Proving Temple's hypothesis for ¹A₁g, ³Eu and ¹Eu in two electrons on four charges 5/4 (square, R = 1.5 bohr)

Two electrons move in the continuum around fixed point charges: X(1), X(2), X(3) and X(4) go round a square of side R, where R = 1.5. In atomic units Ĥ = h₁ + h₂ + 1/r₁₂, with h = −∇²/2 − (5/4)/r_X(1) − (5/4)/r_X(2) − (5/4)/r_X(3) − (5/4)/r_X(4). Energies omit the Coulomb energy among the centres, 4·(25/16)/1.5 + 2·(25/16)/2.121 ≈ 5.640. The point group is D4h, with X(1) at (1.06, 0, 0), X(2) at (0, 1.06, 0), X(3) at (−1.06, 0, 0) and X(4) at (0, −1.06, 0). In each of the sectors ¹A₁g (totally symmetric), ³Eu (transforming like x) and ¹Eu, the levels are E₀ ≤ E₁ ≤ …, with each multiplet counted once. How much repulsion must a bound on E₁ keep for Temple's inequality to bound E₀?

Bounds are rounded outwards (lower ones and ρ down, upper ones up). Gaps and widths come from the printed numbers, and the gaps are rounded up.

For a normalized ψ of K symmetrized correlated Gaussians, λ = ⟨Ĥ⟩ is an upper bound and r = (Ĥ − λ)ψ is the residual. If λ < ρ ≤ E₁, then (Ĥ − E₀)(Ĥ − ρ) ≥ 0, which gives Temple's E₀ ≥ λ − ‖r‖²/(ρ − λ). Even with half its kinetic energy, h is certified to stay above −4.4. So with T the electrons' kinetic energy and any s > 0, Ĥ + c ≥ (T + s)/2 for c = 8.8 + s/2. Dividing the product by Ĥ + c discounts the residual's short wavelengths, and gives the weighted bound E₀ ≥ λ − μ(ρ + c)/(ρ − λ) for a certified μ ≥ 2⟨r|(T + s)⁻¹|r⟩. Both norms are rounded up far enough to cover the rounding of λ.

The states of h below −0.59 are counted by the eigenvalues above 1 of its Birman–Schwinger kernel. Expanding that in 1540 Sturmians, with a bound on the rest, shows that eigenvalue number 30 is at most 0.963, so there are only 29: 5×a₁g + 5×eu + 4×a₂u + 2×b₁g + 2×b₂g + 2×eg + b₂u + b₁u. Gaussian orbitals |i⟩ approximate those, and 2×a₁g + b₁g + 2×eu + b₂g + eg more, marked °, allow for correlation. Bounds on their residuals prove h ≥ Σ eᵢ|i⟩⟨i| − 0.59(1 − P), where P projects on all 39. These are the main ones used below, with their radius about the centre of charge and their e:

orbital | √⟨r²⟩ | e
1a₁g | 1.17 | −3.509
1eu | 1.49 | −2.598
1b₁g | 1.84 | −1.756
2a₁g | 2.5 | −1.547
3a₁g | 2.5 | −1.246
2eu | 3.2 | −1.183
2b₁g | 4.0 | −0.878
4a₁g | 4.6 | −0.857
5eu | 5.6 | −0.686
3b₁g° | 2.9 | −0.428
7eu° | 3.2 | −0.197

Without repulsion a configuration has its bare energy, the sum of its e. A state with an electron outside P is only known to lie above −3.509 − 0.59 = −4.099, a ceiling on every bound from these orbitals. Bazley's projection restores part of the repulsion: by Cauchy–Schwarz, 1/r₁₂ is at least the operator that is (Q r₁₂ Q)⁻¹ on a set Q of configurations and 0 elsewhere, so that replacement lowers every level. A bound is set either by an eigenvalue of the matrix inside Q or by something left outside. Q starts from the lowest two configurations. Each later step adds the lowest one outside if that holds the bound down, and otherwise the one that gains most at that step. The first few give a certificate: with their bare energies D on a diagonal and a rounded matrix M ≥ Q r₁₂ Q, completing squares in D + M⁻¹ − x leaves as many negative ones as there are eigenvalues below x. That is done with the exact M⁻¹ and shown rounded, without terms under 0.0005, and rounding M and x can leave it a little below the table's row for the same configurations. The conclusions use each table's last row, and not these short certificates. Each table also shows how far below λ the two bounds on E₀ fall with that ρ, rounded up.

¹A₁g has 7·8/2 (a₁g⊗a₁g) + 7·8/2 (eu⊗eu) + 4·5/2 (a₂u⊗a₂u) + 3·4/2 (b₁g⊗b₁g) + 3·4/2 (b₂g⊗b₂g) + 3·4/2 (eg⊗eg) + 1·2/2 (b₂u⊗b₂u) + 1·2/2 (b₁u⊗b₁u) = 86 configurations. With K = 128 (77 s), λ = −6.24571435, ‖r‖² = 0.0211, s = 2, c = 9.8 and μ = 1.28×10⁻⁶.

added to Q | its bare energy | ρ set by | ρ | ρ − λ | Temple gap | weighted gap
nothing |  | (1eu)² | −5.196 | 1.04971435 | 0.0202 | 0.00000562
(1a₁g)² | −3.509 − 3.509 = −7.018 | (1eu)² | −5.196 | 1.04971435 | 0.0202 | 0.00000562
(1eu)² | −2.598 − 2.598 = −5.196 | 1a₁g 2a₁g | −5.056 | 1.18971435 | 0.0178 | 0.00000511
1a₁g 2a₁g | −3.509 − 1.547 = −5.056 | 1a₁g 3a₁g | −4.755 | 1.49071435 | 0.0142 | 0.00000434
1a₁g 3a₁g | −3.509 − 1.246 = −4.755 | Q's matrix | −4.664 | 1.58171435 | 0.0134 | 0.00000416
1eu 2eu | −2.598 − 1.183 = −3.781 | Q's matrix | −4.644 | 1.60171435 | 0.0132 | 0.00000413
1a₁g 4a₁g | −3.509 − 0.857 = −4.366 | Q's matrix | −4.638 | 1.60771435 | 0.0132 | 0.00000411
all 86 |  | Q's matrix | −4.593 | 1.65271435 | 0.0128 | 0.00000404

Dropping the repulsion already gives ρ > λ. For the first three, with x = −4.664:

rows of M | rows of M⁻¹, to four decimals | diagonal of D + M⁻¹ − x
1.516  −0.426  −0.384 | 0.7250  0.1500  0.0915 | −1.6290
−0.426  1.874  0.303 | 0.1500  0.5751  −0.0458 | 0.0431
−0.384  0.303  2.545 | 0.0915  −0.0458  0.4122 | 0.0202

The quadratic form is about −1.629(v₁ − 0.092v₂ − 0.056v₃)² + 0.0569(v₂ − 0.657v₃)² + 0.0008v₃². Outside Q nothing is below 1a₁g 3a₁g at −4.755, so E₁ ≥ −4.755.

³Eu has 7·7 (a₁g⊗eu) + 7·3 (eu⊗b₁g) + 7·3 (eu⊗b₂g) + 4·3 (a₂u⊗eg) + 3·1 (eg⊗b₂u) + 3·1 (eg⊗b₁u) = 109 configurations. With K = 128 (39 s), λ = −5.5688460, ‖r‖² = 0.0355, s = 2, c = 9.8 and μ = 8.14×10⁻⁶.

added to Q | its bare energy | ρ set by | ρ | ρ − λ | Temple gap | weighted gap
nothing |  | 1a₁g 2eu | −4.692 | 0.8768460 | 0.0405 | 0.0000475
1a₁g 1eu | −3.509 − 2.598 = −6.107 | 1a₁g 2eu | −4.692 | 0.8768460 | 0.0405 | 0.0000475
1a₁g 2eu | −3.509 − 1.183 = −4.692 | Q's matrix | −4.378 | 1.1908460 | 0.0299 | 0.0000371
1a₁g 5eu | −3.509 − 0.686 = −4.195 | Q's matrix | −4.372 | 1.1968460 | 0.0297 | 0.0000370
1a₁g 7eu° | −3.509 − 0.197 = −3.706 | Q's matrix | −4.364 | 1.2048460 | 0.0295 | 0.0000368
1eu 2b₁g | −2.598 − 0.878 = −3.476 | Q's matrix | −4.363 | 1.2058460 | 0.0295 | 0.0000368
1eu 3b₁g° | −2.598 − 0.428 = −3.026 | Q's matrix | −4.362 | 1.2068460 | 0.0295 | 0.0000367
all 109 |  | Q's matrix | −4.354 | 1.2148460 | 0.0293 | 0.0000365

Dropping the repulsion already gives ρ > λ. For the first three, with x = −4.374:

rows of M | rows of M⁻¹, to four decimals | diagonal of D + M⁻¹ − x
2.05  −0.29  −0.12 | 0.4957  0.0486  0.0180 | −1.2373
−0.29  3.25  −0.79 | 0.0486  0.3237  0.0480 | 0.0057
−0.12  −0.79  5.45 | 0.0180  0.0480  0.1908 | 0.3698

The quadratic form is about −1.237(v₁ − 0.039v₂ − 0.015v₃)² + 0.370(v₃ + 0.132v₂)² + 0.0012v₂². Outside Q nothing is below 1eu 1b₁g at −4.354, so E₁ ≥ −4.374, against the table's −4.372.

¹Eu has 7·7 (a₁g⊗eu) + 7·3 (eu⊗b₁g) + 7·3 (eu⊗b₂g) + 4·3 (a₂u⊗eg) + 3·1 (eg⊗b₂u) + 3·1 (eg⊗b₁u) = 109 configurations. With K = 128 (37 s), λ = −5.2894982, ‖r‖² = 0.0494, s = 2, c = 9.8 and μ = 1.51×10⁻⁵.

added to Q | its bare energy | ρ set by | ρ | ρ − λ | Temple gap | weighted gap
nothing |  | 1a₁g 2eu | −4.692 | 0.5974982 | 0.0827 | 0.0001291
1a₁g 1eu | −3.509 − 2.598 = −6.107 | 1a₁g 2eu | −4.692 | 0.5974982 | 0.0827 | 0.0001291
1a₁g 2eu | −3.509 − 1.183 = −4.692 | Q's matrix | −4.367 | 0.9224982 | 0.0536 | 0.0000890
1a₁g 7eu° | −3.509 − 0.197 = −3.706 | Q's matrix | −4.360 | 0.9294982 | 0.0532 | 0.0000884
1a₁g 5eu | −3.509 − 0.686 = −4.195 | 1eu 1b₁g | −4.354 | 0.9354982 | 0.0529 | 0.0000880
1eu 1b₁g | −2.598 − 1.756 = −4.354 | Q's matrix | −4.350 | 0.9394982 | 0.0526 | 0.0000876
1eu 2a₁g | −2.598 − 1.547 = −4.145 | Q's matrix | −4.347 | 0.9424982 | 0.0525 | 0.0000874
all 109 |  | Q's matrix | −4.336 | 0.9534982 | 0.0519 | 0.0000866

Dropping the repulsion already gives ρ > λ. For the first three, with x = −4.361:

rows of M | rows of M⁻¹, to four decimals | diagonal of D + M⁻¹ − x
1.441  −0.356  −0.193 | 0.7247  0.0894  0.0647 | −1.0213
−0.356  3.224  −0.466 | 0.0894  0.3288  0.0608 | −0.0022
−0.193  −0.466  2.805 | 0.0647  0.0608  0.3711 | 1.0261

The quadratic form is about 1.026(v₃ + 0.063v₁ + 0.059v₂)² − 1.025(v₁ − 0.083v₂)² + 0.0014v₂². Outside Q nothing is below 1eu 1b₁g at −4.354, so E₁ ≥ −4.361, against the table's −4.360.

Below, E₀ is enclosed by λ and the smallest gap. Separate Ritz calculations bound E₁ from above. The width of E₀'s enclosure is given relative to the ionization energy (the ion's ground energy, from a separate trial function, less this level's upper bound: −3.508 + 6.245 = 2.737 for ¹A₁g, −3.508 + 5.568 = 2.060 for ³Eu, −3.508 + 5.289 = 1.781 for ¹Eu).

sector | leading configurations of E₀ → E₁ (uncertified) | E₀ | width | E₁ | E₁ − E₀
¹A₁g | (1a₁g)² (96%) → 1a₁g 2a₁g (89%) | [−6.24571839, −6.24571435] | 0.00015% | [−4.593, −4.569] | [1.652, 1.677]
³Eu | 1a₁g 1eu (99%) → 1a₁g 2eu (95%) | [−5.5688825, −5.5688460] | 0.0018% | [−4.354, −4.347] | [1.214, 1.222]
¹Eu | 1a₁g 1eu (95%) → 1a₁g 2eu (90%) | [−5.2895848, −5.2894982] | 0.0049% | [−4.336, −4.322] | [0.953, 0.968]

The second Ritz value of ψ's Gaussians, −4.554 in ¹A₁g, −4.319 in ³Eu and −4.301 in ¹Eu, is above E₁ and would be a false ρ. The lowest triplet is ³Eu, as the same methods give ³A₂u ≥ −4.920, ³B₁g ≥ −4.740, ³A₂g ≥ −4.649 and at least −4.646 in every other sector.